A spin-2 Bose gas with collision energies 0, 3, 1: bounds for all particle numbers

N bosons of spin f = 2 share one spatial mode, so each has 5 states. With n_F the number of pairs of total spin F = 0, 2, 4,
H = 3 n₂ + n₄.
Bound the ground-state energy E_N for every N, and the energy per pair e = lim 2E_N/N².

After allowing for any numerical error, bounds are rounded outwards (lower ones down, upper ones up). Gaps and percentages come from the printed numbers.

The energy per pair is linear in the fractions x_F of pairs with each F, and any condensate bounds it from above. In one Zeeman state the x_F are squared Clebsch–Gordan coefficients, and the energies are about 1 for |2⟩, 1.857 for |1⟩ and 1.371 for |0⟩. The lowest has x = (0, 0, 1). Among all superpositions of two Zeeman states, the following have the two lowest interior minima. The state √p |1⟩ + √(1 − p) |0⟩ has (13/7) p² + (48/35) (1 − p)² + (18/7) p(1 − p), which is 219/161 ≤ 1.361 at p = 3/23. The state √p |1⟩ + √(1 − p) |−1⟩ has (13/7) p² + (13/7) (1 − p)² + (62/35) p(1 − p), which is 48/35 ≤ 1.372 at p = 1/2. A search over all 5 amplitudes finds nothing below the best of these, so e ≤ 1.000, with x ≈ (0, 0, 1.000).

For k = 1, …, 4, the rank-k multipole's square, N + 2 Σ R_k(F) n_F with the 6j symbol R_k(F) = 5{2 2 F; 2 2 k}, isn't negative. So G_k = Σ R_k(F) x_F ≥ −1/(N − 1), which tends to 0. Minimizing over the x_F under such conditions bounds e from below. Start from e ≥ 0 at x₀ = 1, and each time impose the violated one that gains most.
1. G₃ = (−14 x₀ + 8 x₂ + x₄)/14 is −1 there. Imposing G₃ ≥ 0 gives e ≥ 0.933, at x₀ = 1/15 and x₄ = 14/15. In its place, G₁ (which was −1.0) would give 0.600.
All 4 now hold. As Σ x_F = 1,
3 x₂ + x₄ = 14/15 + (14/15) G₃ + (23/15) x₂,
so for every N, (14/15) N(N − 1) − (14/15) N ≤ 2E_N ≤ N(N − 1).

Unrounded, the best condensate has G₁ ≈ 0.67, G₂ ≈ 0.29, G₃ ≈ 0.071, G₄ ≈ 0.0079. Its excess of 0.067 over 0.933 comes from the certificate's terms (multiplier times value in the unrounded state), led by (14/15)·0.0714 for G₃ (99%). The other 1% is rounding.

Any q of the bosons have at least the q-particle ground energy, so that energy per pair also bounds e. It can be taken for the plain H, or after subtracting the best multiples of the G_k.
q | levels | e ≥, plain | e ≥, with G_k | gap | time
2 | 3 | 0.000 | 0.933 | 11% | <1 ms
3 | 5 | 0.914 | 0.984 | 2.7% | 0.1 s
4 | 8 | 0.914 | 0.984 | 2.7% | 40 ms
6 | 18 | 0.999 | 0.999 | 0.17% | 30 ms
8 | 33 | 0.999 | 0.999 | 0.17% | 30 ms
12 | 86 | 0.999 | 0.999 | 0.17% | 40 ms
Gaps are shares of 8/5 − 1.000, the gain over the mean pair energy. So 0.999 ≤ e ≤ 1.000, with the lower bound from the row q = 6, whose own certificate isn't printed.

At finite N, the bounds on E_N are:
N | ≥ (same certificate) | ≥ (linear program at this N) | ≤ (diagonalization) | ≤ (condensate)
9 | 29.4 | 29.4 | 36.0 | 36.0
12 | 56.0 | 56.0 | 66.0 | 66.0
16 | 104.5 | 104.5 | 120.0 | 120.0
24 | 246.4 | 246.4 | 276.0 | 276.0
40 | 709.3 | 709.3 | 780.0 | 780.0